Temple and Schur bounds for Mn₄ as a square with coupled diagonals

All 4 sites are Mn³⁺ (s = 2). H = Σ J Sᵢ·Sⱼ over 6 bonds (model values, cm⁻¹):
J = 16 on 1–4
J = 12 on 1–2, 2–3, 3–4
J = −5 on 2–4
J = −4 on 1–3
Bound E(S), the lowest energy of total spin S, and find the ground state's spin.

Bounds are rounded outwards (lower ones down, upper ones up), and the squared elements w and the terms of Schur's sum are rounded up. Errors and differences come from the printed numbers.

With S(…) summing spins, H is H₀ = −4 S₁·S₃ − 5 S₂·S₄ + 12 S(1,3)·S(2,4) plus V = 4 S₁·S₄. If S(1,3) and S(2,4) have spins a and b, H₀ has Kambe's levels ε = −8 a(a+1) − 8.5 b(b+1) + 6 S(S+1) + 54. Also 4 S₁·S₄ ≥ −4×2×(2 + 1) = −24.

By Weyl, a sector's nth level is at least its nth ε − 24; ρ is this bound for n = 2. Its first Kambe state has ⟨H⟩ = η ≥ E, where each bond of V adds J × projection factors × the dot product of the groups it joins. V's squared elements w to other states follow from 6j symbols, and only nonzero ones are listed. Temple gives E ≥ η − Σw/(ρ − η) if η < ρ. The Schur complement gives E ≥ L if L < ρ and Σ w/(ε − 24 − L) ≤ η − L.

S = 0, 5 multiplets: (a, b) = (4, 4) at ε = −276, (3, 3) at −144, (2, 2) at −45, (1, 1) at 21, …
  η = −276 + 4×(1/2)×(1/2)×(−20) = −296, and ρ = −168.
  To (3, 3) at −144: w = 4²×9/7 < 20.572
  Temple: E ≥ −296 − 20.572/128 ≥ −296.161.
  Schur: L = −296.161 works, as 20.572/128.161 ≤ 0.16052 ≤ 0.161.

S = 1, 12 multiplets: (a, b) = (4, 4) at ε = −264, (3, 4) at −200, (4, 3) at −196, (3, 3) at −132, …
  η = −264 + 4×(1/2)×(1/2)×(−19) = −283, and ρ = −224.
  To (3, 4) at −200: w = 4²×5/16 = 5
  To (4, 3) at −196: w = 4²×5/16 = 5
  To (3, 3) at −132: w = 4²×135/112 < 19.29
  Temple: E ≥ −283 − 29.29/59 ≥ −283.497.
  Schur: L = −283.315 works, as 5/59.315 + 5/63.315 + 19.29/127.315 ≤ 0.0843 + 0.079 + 0.1516 = 0.3149 ≤ 0.315.

Diagonalization certifies −296.147067 ≤ E(0) ≤ −296.147066. Errors from that upper end, relative to η − E ≈ −296 + 296.147066 = 0.147066, with Schur and Ritz keeping the lowest Kambe states exactly:
  Weyl: ≥ −300 (2620%)
  Temple: ≥ −296.161 (9.5%)
  1 state: ≥ −296.161 (9.5%), ≤ −296 (100%)
  2 states: ≥ −296.147089 (0.016%), ≤ −296.14678 (0.19%)
  3 states: ≥ −296.147067 (<0.01%), ≤ −296.147066 (<0.01%)
Second-order perturbation theory, −296 − 20.572/132 ≈ −296.1558, is too low by 5.9% of η − E.

For other spins Weyl gives E(2) ≥ −264 from (4, 4), E(3) ≥ −228 from (4, 4), E(4) ≥ −180 from (4, 4), and no less for the rest. So S = 0 is lowest, by between −283.315 + 296.147066 = 12.832066 and −283 + 296.147067 = 13.147067 cm⁻¹.